Electron capture from B⁴⁺ (n = 3) into N⁶⁺ (n = 4)

An electron in ℝ³ has H = −½Δ − 7/r_A − 5/r_B in atomic units, with A and B fixed R apart. In ξ = (r_A+r_B)/R and η = (r_B−r_A)/R, the level 4dπ of NB¹¹⁺ has axial angular momentum m = 1, one node in ξ and one node in η, and 5fπ has one more in η (the names are those of the united atom). How close do their energies E come for 8 ≤ R ≤ 13?

Bounds are rounded outwards (lower ones down, upper ones up). Percentages and the tables' bounds on the gap come from the printed numbers.

A's n = 4 parabolic state with n₁ = 1, n₂ = 1 has E ≈ −49/32 − 5/R + 600/(49R³), and B's n = 3 state with n₂ = 0 has E ≈ −25/18 − 7/R + 63/(10R²) + 63/(25R³). To order 1/R these uncertified curves meet at 2/(41/288) = 14.0, and with all their terms at 10.4. Their combinations have 1 + 0 = 1 or 2 nodes in η.

With E = −2p²/R², 2r_Ar_B(H−E) is the sum of X = −∂(ξ²−1)∂ + 1/(ξ²−1) + p²(ξ²−1) − 12Rξ on ξ > 1 and Y = −∂(1−η²)∂ + 1/(1−η²) + p²(1−η²) − 2Rη on |η| < 1. Both levels use X's second eigenvalue α, with Y's second or third β. Those never coincide, so 4dπ and 5fπ can't cross. As α + β grows with p and vanishes at a level, the level is above a trial energy exactly when α + β > 0 there. On Laguerre and Legendre series, X and Y are diagonal plus a sum of squares. Dropping the squares beyond a cut gives exact floors under α and β, and zeroing the coefficients beyond it gives ceilings.
At R = 10.5178 and p = 10.5178, 4dπ has α ≤ −58.7459 and β ≤ 58.7452, so α + β ≤ −0.0007, and 5fπ has α ≥ −58.746 and β ≥ 58.747, so α + β ≥ 0.001. In Y, 110.6(1−η²) − 21.04η crests at η = −0.10 with the value 111.6, 52.9 above 4dπ's β ≈ 58.7, so the electron has to tunnel from B to A.

At 10.5178, cuts at N Laguerre and L Legendre terms give:
N | L | 4dπ | 5fπ | apart by at least | time
3 | 8 | [−2.29, −1.99] | [−2.08, −1.93] | overlap | 10 ms
3 | 10 | [−2.070, −1.998] | [−2.009, −1.991] | overlap | 10 ms
3 | 12 | [−2.0089, −1.9990] | [−2.0066, −1.9987] | overlap | 10 ms
4 | 14 | [−2.00012, −2.00001] | [−2.00002, −1.99996] | overlap | 10 ms
5 | 16 | [−2.0000198, −2.0000188] | [−1.9999761, −1.9999750] | 0.0000427 | 10 ms
5 | 18 | [−2.0000190, −2.0000189] | [−1.9999752, −1.9999751] | 0.0000437 | 10 ms

From 8 to 13 the two trade places. The last column has each one's probability (uncertified) of being on B's side of the crest in Y's potential.
R | 4dπ | 5fπ | gap ≤ | on B
8 | [−2.174, −2.173] | [−2.144, −2.143] | 0.031 | >0.99, <0.01
10.51 | [−2.000420, −2.000419] | [−2.000333, −2.000332] | 8.8×10⁻⁵ | 0.93, 0.07
10.515 | [−2.000159, −2.000158] | [−2.000108, −2.000107] | 5.2×10⁻⁵ | 0.76, 0.24
10.5178 | [−2.00001891, −2.00001890] | [−1.99997516, −1.99997515] | 4.38×10⁻⁵ | 0.49, 0.51
10.52 | [−1.999915, −1.999914] | [−1.999866, −1.999865] | 5.0×10⁻⁵ | 0.27, 0.73
10.525 | [−1.999690, −1.999689] | [−1.999606, −1.999605] | 8.5×10⁻⁵ | 0.07, 0.93
13 | [−1.912, −1.911] | [−1.892, −1.891] | 0.021 | <0.01, >0.99

A table says nothing between its rows, but the product RE falls as R grows, by the virial theorem. So on a stretch [x, y] the gap is at least (y × 5fπ's floor at y − x × 4dπ's ceiling at x)/y. For instance,
on [12.86, 13], (12.86×1.916 − 13×1.892)/13 ≥ 0.00336;
on [12.73, 12.86], (12.73×1.919 − 12.86×1.897)/12.86 ≥ 0.00260;
on [12.61, 12.73], (12.61×1.923 − 12.73×1.901)/12.73 ≥ 0.00387;
on [10.517845, 10.517922], (10.517845×2.000016 − 10.517922×1.99997)/10.517922 ≥ 3.13×10⁻⁵;
on [10.517768, 10.517845], (10.517768×2.00002 − 10.517845×1.999973)/10.517845 ≥ 3.23×10⁻⁵;
on [10.517691, 10.517768], (10.517691×2.000024 − 10.517768×1.999977)/10.517768 ≥ 3.23×10⁻⁵;
on [8.03, 8.15], (8.03×2.17 − 8.15×2.133)/8.15 ≥ 0.00504;
on [8, 8.03], (8×2.173 − 8.03×2.142)/8.03 ≥ 0.0228.
340 stretches prove a gap of at least 3.00×10⁻⁵, 486 stretches (10 s) prove 4.00×10⁻⁵, and 839 stretches (16 s) prove 4.30×10⁻⁵. So the least gap is in [4.30×10⁻⁵, 4.38×10⁻⁵], which fixes it to 1.9%; its top end is 0.0032% of B⁴⁺'s n = 3 binding energy.

The slopes of the two series differ by 2/R² − 12.6/R³ + 29.2/R⁴ = 0.00966 at R = 10.5. With that, Landau–Zener theory (no bound) gives even odds of capture in one passage at the radial speed π(4.38×10⁻⁵)²/(2 ln 2 × 0.00966) = 4.5×10⁻⁷.